The lowest level of charges 6 and 1 in a plane at R = 0.057, by local energies

In atomic units and in the 2D continuum, one electron has h = −∇²/2 − 6/r₁ − 1/r₂, with the two centres fixed 0.057 apart. Bound its lowest energy E.

Final and intermediate bounds are rounded outwards (lower ones down, upper ones up), with their coefficients and those of P rounded in the safe direction. Gaps come from the printed bounds.

1. The united atom. Giving the centres 6/7 and 1/7 of the kinetic energy makes h an average of two atoms of charge 7, whose lowest level here has n = 1/2: E ≥ −7²/(1/2) = −98.

2. Separation. Put ξ = (r₁ + r₂)/0.057, η = (r₂ − r₁)/0.057, x = (1 − η)/2 and ψ = (ξ + c)^σ·e^(βη − pξ)P(x), with σ = 0.399/(2p) − 1/2. Then hψ/ψ + 2p²/0.057² = (GP/P − f)/(2r₁r₂), where y = 1/(ξ + c),
f = σ[2pc + σ − 2(p(c² − 1) + c(σ − 1/2))y + (σ − 1)(c² − 1)y²] and GP = x(1 − x)(4(p² − β²)P + 4βP′ − P″) + (1 − 2x)((β − 0.285)P − (1/2)P′).
By Barta's inequality, P > 0 and GP ≥ P·max f prove that h is at least −2p²/R², with R the distance between the centres. P comes from the power series, and a polynomial is nonnegative on [0, 1] if its coefficients' running sums are.
At p = 0.3804, σ = 0.399/0.7608 − 1/2 ≈ 0.024448, and c = 1.4 gives f ≤ 0.02664 + 0.01470y − 0.02289y² ≤ 0.02901 for 0 < y ≤ 1/2.4.
With β = 0.2, P = 1 − 0.2281x + 0.068x² has GP − 0.02901P = 0.00004 + 0.000242321x + 0.002401604416x² + 0.026771607104x³ − 0.02847953152x⁴, with running sums 0.00004, 0.000282321, 0.002683925416, 0.02945553252, 0.000976001.
So E ≥ −2·0.3804²/0.057² ≥ −89.077.
At p = 0.3798, σ = 0.399/0.7596 − 1/2 ≈ 0.025276, and c = 1.4 gives f ≤ 0.02752 + 0.01517y − 0.02365y² ≤ 0.02996 for 0 < y ≤ 1/2.4.
With β = 0.15, P = 1 − 0.33x + 0.0944x² − 0.0085x³ + 0.002x⁴ has GP − 0.02996P = 0.00004 + 0.00022896x + 0.0002582032x² + 0.000489632704x³ − 0.000636413264x⁴ + 0.00085341768x⁵ − 0.00097398432x⁶, with running sums 0.00004, 0.00026896, 0.0005271632, 0.001016795904, 0.00038038264, 0.00123380032, 0.000259816.
So E ≥ −2·0.3798²/0.057² ≥ −88.796.

3. The reverse inequality. If GP ≤ fP everywhere, ψ is a trial state with energy at most −2p²/0.057². With c = 1.4, p = 0.3782 gives f ≥ 0.029876 + 0.016412y − 0.025673y² ≥ 0.02987.
With β = 0.15, P = 1 − 0.3297x + 0.093x² − 0.0085x³ + 0.0019x⁴ has GP − 0.02987P = −0.00002 − 0.000021401x − 0.000284744512x² + 0.000312378792x³ − 0.00128556044x⁴ + 0.000967265984x⁵ − 0.000916067824x⁶, with running sums −0.00002, −0.000041401, −0.000326145512, −0.00001376672, −0.00129932716, −0.000332061176, −0.001248129.
So E ≤ −2·0.3782²/0.057² ≤ −88.048.

Result: −88.796 ≤ E ≤ −88.048. Relative to the trial state's total binding, 88.048, the gaps are 11.3% (united atom), 1.2% (P of degree 2) and 0.85% (P of degree 4). Numerical separation gives −88.713 (uncertified), 0.083 above the lower bound and 0.665 below the upper. At p = 0.3798, the best functions of ξ and η would have max f ≈ 0.029823 and min GP/P ≈ 0.030165 (uncertified), where the proof has 0.02996 for both.
With the centres' own energy 6/0.057, the total lies between 16.467 and 17.216, at least 88.467 above the separated limit −72.

Second case. One electron has h = −∇²/2 − 6/r₁ − 1/r₂, with the two centres fixed 0.11 apart.

1. The united atom. As in the last case.

2. Separation. Put ξ = (r₁ + r₂)/0.11, η = (r₂ − r₁)/0.11, x = (1 − η)/2 and ψ = (ξ + c)^σ·e^(βη − pξ)P(x), with σ = 0.77/(2p) − 1/2. Then hψ/ψ + 2p²/0.11² = (GP/P − f)/(2r₁r₂), where y = 1/(ξ + c),
f = σ[2pc + σ − 2(p(c² − 1) + c(σ − 1/2))y + (σ − 1)(c² − 1)y²] and GP = x(1 − x)(4(p² − β²)P + 4βP′ − P″) + (1 − 2x)((β − 0.55)P − (1/2)P′).
At p = 0.715, σ = 0.77/1.43 − 1/2 ≈ 0.038462, and c = 1.2 gives f ≤ 0.0675 + 0.0185y − 0.0162y² ≤ 0.0726 for 0 < y ≤ 1/2.2.
With β = 0.4, P = 1 − 0.45x + 0.21x² has GP − 0.0726P = 0.0024 + 0.00507x + 0.013149x² + 0.318234x³ − 0.295029x⁴, with running sums 0.0024, 0.00747, 0.020619, 0.338853, 0.043824.
So E ≥ −2·0.715²/0.11² = −84.5.
At p = 0.711, σ = 0.77/1.422 − 1/2 ≈ 0.041491, and c = 1.2 gives f ≤ 0.0726 + 0.0197y − 0.0174y² ≤ 0.0780 for 0 < y ≤ 1/2.2.
With β = 0.5, P = 1 − 0.256x + 0.128x² + 0.028x³ has GP − 0.0780P = 0.002852x + 0.000278496x² + 0.309696256x³ − 0.2674084x⁴ − 0.028618352x⁵, with running sums 0, 0.002852, 0.003130496, 0.312826752, 0.045418352, 0.0168.
So E ≥ −2·0.711²/0.11² ≥ −83.558.
At p = 0.7067, σ = 0.77/1.4134 − 1/2 ≈ 0.044786, and c = 1.23 gives f ≤ 0.07987 + 0.01769y − 0.02194y² ≤ 0.08344 for 0 < y ≤ 1/2.23.
With β = 0.4, P = 1 − 0.4669x + 0.1842x² − 0.0135x³ + 0.0119x⁴ has GP − 0.08344P = 0.00001 + 0.000152696x − 0.000149132564x² + 0.000069623516x³ + 0.056114860988x⁴ − 0.038104431176x⁵ − 0.016156624764x⁶, with running sums 0.00001, 0.000162696, 0.000013563436, 0.000083186952, 0.05619804794, 0.018093616764, 0.001936992.
So E ≥ −2·0.7067²/0.11² ≥ −82.550.
At p = 0.7062, σ = 0.77/1.4124 − 1/2 ≈ 0.045171, and c = 1.23 gives f ≤ 0.08052 + 0.01782y − 0.02212y² ≤ 0.08411 for 0 < y ≤ 1/2.23.
With β = 0.5, P = 1 − 0.2683x + 0.1086x² + 0.0136x³ + 0.011x⁴ + 0.0039x⁵ + 0.0014x⁶ has GP − 0.08411P = 0.00004 + 0.000155473x + 0.000207264192x² − 0.000395975856x³ + 0.0000217828x⁴ + 0.000290299224x⁵ + 0.021338642304x⁶ − 0.0191471844x⁷ − 0.001392823264x⁸, with running sums 0.00004, 0.000195473, 0.000402737192, 0.000006761336, 0.000028544136, 0.00031884336, 0.021657485664, 0.002510301264, 0.001117478.
So E ≥ −2·0.7062²/0.11² ≥ −82.433.

3. The reverse inequality. If GP ≤ fP everywhere, ψ is a trial state with energy at most −2p²/0.11². With c = 1.23, p = 0.704 gives f ≥ 0.083377 + 0.018399y − 0.022916y² ≥ 0.08337.
With β = 0.2, P = 1 − 0.86674x + 0.44599x² − 0.13481x³ + 0.03661x⁴ − 0.00632x⁵ + 0.00123x⁶ − 0.00017x⁷ has GP − 0.08337P = −0.0000188862x − 0.00005213366x² + 0.00006077642x³ − 0.0000637669x⁴ − 0.00024932272x⁵ + 0.00000357538x⁶ − 0.0004917239x⁷ − 0.0017184496x⁸ + 0.00030981888x⁹, with running sums 0, −0.0000188862, −0.00007101986, −0.00001024344, −0.00007401034, −0.00032333306, −0.00031975768, −0.00081148158, −0.00252993118, −0.0022201123.
So E ≤ −2·0.704²/0.11² = −81.92.

Result: −82.433 ≤ E ≤ −81.92. Relative to the trial state's total binding, 81.92, the gaps are 19.6% (united atom), 3.1% (P of degree 2), 2.0% (P of degree 3), 0.77% (P of degree 4) and 0.63% (P of degree 6). Numerical separation gives −82.388 (uncertified). At p = 0.7062, the best functions of ξ and η would have max f ≈ 0.084040 and min GP/P ≈ 0.084416 (uncertified), where the proof has 0.08411 for both.
With the centres' own energy 6/0.11, the total lies between −27.888 and −27.374, at least 44.112 above the separated limit −72.